Six impenetrable particles of unequal masses

Point particles of masses 2, 1, 2, 2, 2 and 3 keep that order in a hard box of length 1. H = −Σ(1/mᵢ)∂ᵢ², and ψ vanishes at every contact, so this is a billiard in a 6-simplex. Bound its ground energy E, in units of π².

Bounds are rounded outwards (lower ones down, upper ones up). Percentages come from the printed bounds.

Equal masses m are free fermions with E = 91/m, and adding mass lowers E, so 91/3 ≤ E ≤ 91.

Let s₀, …, s₆ be the gaps. Their product φ is positive, and its local energy Hφ/φ, whose minimum is a lower bound (Barta), is 1/(s₀s₁) + 2/(s₁s₂) + 1/(s₂s₃) + 1/(s₃s₄) + 1/(s₄s₅) + 2/(3s₅s₆). Apply AM–GM with the weights (7, 8, 5, 6, 6, 7)/39. The resulting monomial is least at s = (7, 15, 13, 11, 12, 13, 7)/78, so π²E ≥ 8×39³/(7¹⁴·8⁸·10⁵·11¹¹·12²⁴·13²⁶·14⁷·15¹⁵·21⁷)^(1/39), or E ≥ 29.46.

Dropping the kinetic energy of every (k + 1)-th particle turns it into a wall that may stand anywhere. A block between walls costs e/length², and by Hölder the blocks together cost at least (Σ∛e)³. Unequal blocks are triangles and tetrahedra, certified by finite elements. Their e and all cube roots are rounded down.

k | frozen particles | blocks' masses and e | cost
1 | 1, 3, 5 | (1) 1; (2) 1/2; (3) 1/3 | (1 + 0.793 + 0.693)³ ≥ 15.36
1 | 2, 4, 6 | (2) 1/2; (2) 1/2; (2) 1/2 | (0.793 + 0.793 + 0.793)³ ≥ 13.46
2 | 1, 4 | (1, 2) 3.643; (2, 3) 2.062 | (1.538 + 1.272)³ ≥ 22.18
2 | 2, 5 | (2) 1/2; (2, 2) 5/2; (3) 1/3 | (0.793 + 1.357 + 0.693)³ ≥ 22.97
2 | 3, 6 | (2, 1) 3.643; (2, 2) 5/2 | (1.538 + 1.357)³ ≥ 24.26
3 | 1, 5 | (1, 2, 2) 9.163; (3) 1/3 | (2.092 + 0.693)³ ≥ 21.60
3 | 2, 6 | (2) 1/2; (2, 2, 2) 7 | (0.793 + 1.912)³ ≥ 19.79
3 | 3 | (2, 1) 3.643; (2, 2, 3) 6.125 | (1.538 + 1.829)³ ≥ 38.17
3 | 4 | (2, 1, 2) 8.892; (2, 3) 2.062 | (2.071 + 1.272)³ ≥ 37.36

Each particle moves in k of its k + 1 rows, so E ≥ 15.36 + 13.46 ≥ 28.82, E ≥ (22.18 + 22.97 + 24.26)/2 ≥ 34.70 and E ≥ (21.60 + 19.79 + 38.17 + 37.36)/3 ≥ 38.97. From above, try Πsᵃ, with a power a for each gap.

gap | adjacent Σ1/m | a | Σ(1/m)/(2a − 1) | mean s
s₀ | 1/2 | 5/4 | 1/3 | 3.5/27.5 = 0.127
s₁ | 1/2 + 1 = 3/2 | 7/4 | 3/5 | 4.5/27.5 = 0.164
s₂ | 1 + 1/2 = 3/2 | 7/4 | 3/5 | 4.5/27.5 = 0.164
s₃ | 1/2 + 1/2 = 1 | 3/2 | 1/2 | 4/27.5 = 0.145
s₄ | 1/2 + 1/2 = 1 | 3/2 | 1/2 | 4/27.5 = 0.145
s₅ | 1/2 + 1/3 = 5/6 | 3/2 | 5/12 | 4/27.5 = 0.145
s₆ | 1/3 | 1 | 1/3 | 3/27.5 = 0.109

With Σ(2a + 1) = 27.5 and the fourth column's sum, Dirichlet's integral gives π²E ≤ 26.5×25.5×(197/60)/4. A polynomial factor improves on it:

degree | terms | E ≤ | excess over 38.97 | time
0 | 1 | 56.21 | 44% | 5 ms
1 | 7 | 55.85 | 43% | 6 ms
2 | 28 | 51.94 | 33% | 7 ms
3 | 84 | 50.92 | 31% | 20 ms

So 38.97 ≤ E ≤ 50.92, where the lower bound is that of k = 3. The last trial state has the mean gaps (0.118, 0.170, 0.171, 0.150, 0.149, 0.139, 0.103).